Five strictly correlated electrons in a row of three model atoms

On a continuous line, the density ρ is a sum of normalized peaks, with weights 1 for exp(−|x|), 3 for exp(−1.5|x − 3|) and 1 for exp(−|x − 6|). Pairs at distance d repel with w = 1/d − 1/√(d² + 16). V is the least mean repulsion of any plan, a joint distribution of the five positions with density ρ.

Bounds on the repulsion are rounded outwards (lower ones down, upper ones up), but the terms of a sum to the nearest. Gaps come from the printed numbers.

Let N(x) be the mean number to the left of x. For falling, convex w, Seidl's plan is optimal (Colombo, De Pascale and Di Marino): draw t uniformly from (0, 1), and put the electrons where N(x) = t, t + 1, t + 2, t + 3 and t + 4. It keeps the count in every interval as steady as whole numbers allow. Here the electrons' territories meet at x = 1.35, 2.74, 3.26 and 4.65.

To bound its energy, cut t into K equal slices. Since w is convex, a pair's mean repulsion in a slice is at least w at its mean distance (Jensen), and at most the chord of w there, drawn across all distances that the positions' ranges allow (w at the least, if they are unbounded). For K = 5, with the chords from unrounded positions:
t | ranges of the positions | mean positions | repulsion ≥ | ≤
0 to 0.2 | −∞ to −0.94, 1.35 to 1.86, 2.74 to 2.86, 3.26 to 3.40, 4.65 to 5.31 | −1.93, 1.62, 2.80, 3.33, 4.98 | 0.095 + 0.050 + 0.039 + 0.019 + 0.608 + 0.355 + 0.106 + 1.639 + 0.239 + 0.375 ≥ 3.52 | 3.99
0.2 to 0.4 | −0.94 to −0.25, 1.86 to 2.19, 2.86 to 2.96, 3.40 to 3.58, 5.31 to 5.83 | −0.557, 2.035, 2.906, 3.486, 5.584 | 0.176 + 0.100 + 0.072 + 0.026 + 0.904 + 0.454 + 0.095 + 1.477 + 0.166 + 0.255 ≥ 3.72 | 3.97
0.4 to 0.6 | −0.25 to 0.17, 2.19 to 2.42, 2.96 to 3.04, 3.58 to 3.81, 5.83 to 6.25 | −0.038, 2.312, 3.000, 3.688, 6.038 | 0.210 + 0.130 + 0.085 + 0.027 + 1.207 + 0.490 + 0.085 + 1.207 + 0.130 + 0.210 ≥ 3.78 | 4.00
0.6 to 0.8 | 0.17 to 0.69, 2.42 to 2.60, 3.04 to 3.14, 3.81 to 4.14, 6.25 to 6.94 | 0.416, 2.514, 3.094, 3.965, 6.557 | 0.255 + 0.166 + 0.095 + 0.026 + 1.477 + 0.454 + 0.072 + 0.904 + 0.100 + 0.176 ≥ 3.72 | 3.97
0.8 to 1 | 0.69 to 1.35, 2.60 to 2.74, 3.14 to 3.26, 4.14 to 4.65, 6.94 to ∞ | 1.02, 2.67, 3.20, 4.38, 7.93 | 0.375 + 0.239 + 0.106 + 0.019 + 1.639 + 0.355 + 0.039 + 0.608 + 0.050 + 0.095 ≥ 3.52 | 3.99

Averaging over the slices, with the last upper bound standing for V in gap/V:
K | V ≥ | V ≤ | gap/V | time
1 | 3.31 | no bound | – | 0.01 s
2 | 3.56 | 5.83 | 62% | 0.02 s
5 | 3.652 | 3.984 | 9.0% | 0.04 s
20 | 3.6752 | 3.6985 | 0.63% | 0.1 s
100 | 3.67727 | 3.67855 | 0.035% | 0.7 s
500 | 3.677409 | 3.677496 | 0.0024% | 3 s

The dual certificate is the Kantorovich potential u, whose slope at x is the leftward force from the other electrons when one is at x. With u(−∞) = 0, uncertified and from unrounded positions:
x | ρ | N(x) | the others | u′ | u
−3 | 0.025 | 0.025 | 1.4, 2.8, 3.3, 4.7 | 0.06 | 0.13
−2 | 0.069 | 0.069 | 1.5, 2.8, 3.3, 4.9 | 0.11 | 0.21
−1 | 0.19 | 0.188 | 1.8, 2.8, 3.4, 5.3 | 0.19 | 0.35
0 | 0.53 | 0.518 | 2.3, 3.0, 3.7, 6.1 | 0.31 | 0.60
1 | 0.30 | 0.894 | 2.7, 3.2, 4.4, 7.6 | 0.60 | 1.02
2 | 0.58 | 1.276 | −0.6, 2.9, 3.5, 5.5 | 1.62 | 2.00
3 | 2.3 | 2.500 | 0.0, 2.3, 3.7, 6.0 | 0.00 | 4.54
4 | 0.58 | 3.724 | 0.5, 2.5, 3.1, 6.6 | −1.62 | 2.00
5 | 0.30 | 4.106 | −1.6, 1.6, 2.8, 3.3 | −0.60 | 1.02
6 | 0.53 | 4.482 | −0.1, 2.3, 3.0, 3.7 | −0.31 | 0.60
7 | 0.19 | 4.812 | 0.7, 2.6, 3.2, 4.2 | −0.19 | 0.35
8 | 0.069 | 4.931 | 1.1, 2.7, 3.2, 4.5 | −0.11 | 0.21
9 | 0.025 | 4.975 | 1.3, 2.7, 3.2, 4.6 | −0.06 | 0.13

Moving the peaks, with their shapes fixed (K = 200):
centres | V ≥ | V ≤
0, 1.5, 3 | 5.71954 | 5.72017
0, 2.25, 4.5 | 4.44937 | 4.44986
0, 4.5, 9 | 2.94096 | 2.94126
0, 6, 12 | 2.66827 | 2.66854